Is there a gap in a four-state chain with the moves 11 ↔ 20 and 22 ↔ 31?

Each site of an infinite chain has the states |0⟩, |1⟩, |2⟩, |3⟩, and H = Σhᵢ, where hᵢ acts on 2 consecutive sites as 3P₁ + P₂ + 2P₃, with orthogonal projectors on
P₁: |11⟩ + 3|20⟩
P₂: 3|22⟩ − 2|31⟩
P₃: the span of |21⟩, |30⟩
Bound Δ, the infimum of the positive spectrum over all finite defects and domain walls between zero-energy states.

All bounds are rounded outwards (lower ones down, upper ones up). The percentage width comes from the printed bounds.

The moves conserve the count N(1) + 2N(2) + 3N(3). Up to period 3, the repeating patterns on which no term acts are 0, 3, 01, 23, 001 and 233.

Upper bounds. H maps a finite defect in such patterns only to other shapes and positions of it, and any positive level among these is at least Δ. A search of thousands of defects for low levels gave these examples:
- …333 1 000…, …333 22 000… and …333 211 000… form a closed class, which stays in place. On it 130H = [[40,−60,0], [−60,441,117], [0,117,299]]. Here the lowest level is at most 0.2308, a root of 130x³ − 780x² + 1109x − 216.
- …333 2 000…, …333 11 000… and …333 221 000… form a closed class, which stays in place. On it 130H = [[351,117,0], [117,79,−60], [0,−60,350]]. Here the lowest level is at most 0.1985, a root of 65x³ − 390x² + 619x − 108.
- …333 12 000…, …333 222 000…, …333 111 000…, …333 231 000…, …333 201 000… and …333 2211 000… form a closed class, which stays in place. On it 130H = [[391,−60,117,0,0,0], [−60,531,0,−60,0,117], [117,0,118,0,117,−60], [0,−60,0,40,0,0], [0,0,117,0,351,0], [0,117,−60,0,0,389]]. Here the lowest level is at most 0.1787.

On 3 sites, h₁+h₂ splits the strings on which it acts into connected classes:
011 020 (and 3 more with this spectrum): [[3,9], [9,27]]/10, eigenvalues 0, 3
021 (and 13 more with this spectrum): 2
022 031 (and 3 more with this spectrum): [[9,−6], [−6,4]]/13, eigenvalues 0, 1
111 120 201: [[6,9,9], [9,27,0], [9,0,27]]/10, eigenvalues 0, 27/10, 33/10
211 220 310: [[299,117,0], [117,441,−60], [0,−60,40]]/130, characteristic polynomial 130x³ − 780x² + 1109x − 216, eigenvalues 0.231, 1.83, 3.94
221 311 320: [[350,−60,0], [−60,79,117], [0,117,351]]/130, characteristic polynomial 65x³ − 390x² + 619x − 108, eigenvalues 0.198, 2.69, 3.11
222 231 312: [[18,−6,−6], [−6,4,0], [−6,0,4]]/13, eigenvalues 0, 4/13, 22/13

Lower bounds. Let εₘ be the least nonzero level of m consecutive terms with open ends. Terms more than 1 apart commute, so their products are ≥ 0, and ‖h‖ ≤ 3. Squaring the block and adding its translates, as Knabe did, then gives Δ ≥ (mεₘ − 3)/(m − 1), which no length below makes positive. More flexibly, a semidefinite program makes Σᵢⱼhᵢhⱼ/(m − |i − j|) − γΣhᵢ/m + Y⊗1 − 1⊗Y ≥ 0 on the block, where Y acts on the excited states of m − 1 terms, within each class of strings that they connect. Over all translates Y cancels and only distant products are missing, so H² ≥ γH and Δ ≥ γ.
m | largest matrix | εₘ ≥ | in the class of | unknowns in Y | γ | seconds
2 | 3 | 0.1984 | 221 | 4 | fails (≈ −0.40) | 0.03
3 | 6 | 0.1786 | 2211 | 40 | 0.0519 | 0.4
4 | 9 | 0.1786 | 02211 | 268 | 0.127 | 2
5 | 15 | 0.1786 | 002211 | 1546 | 0.127 | 10

What mattered at m = 5. Each version of that inequality is limited by a worst block state (uncertified), whose products at distance 0, 1, … add up to about the best γ, in units of its energy. With Y = 0 it has 16, 32, 34, 16, 2% of its energy on successive terms (averaged over degenerate states), whereas Y forces equal shares.
version | % of its energy in the leading parts of h | products by distance | γ
Y = 0 | P₂: 58, P₃: 35, P₁: 7 | 1.489, −1.705, 0.098, ≈0, ≈0 | none
no products beyond distance 1 | P₂: 73, P₃: 25, P₁: 2 | 1.288, −1.367 | none
full | P₂: 100 | 1.000, −0.971, 0.098, ≈0, ≈0 | 0.127

So 0.127 ≤ Δ ≤ 0.1787, a width of 29% of the upper bound.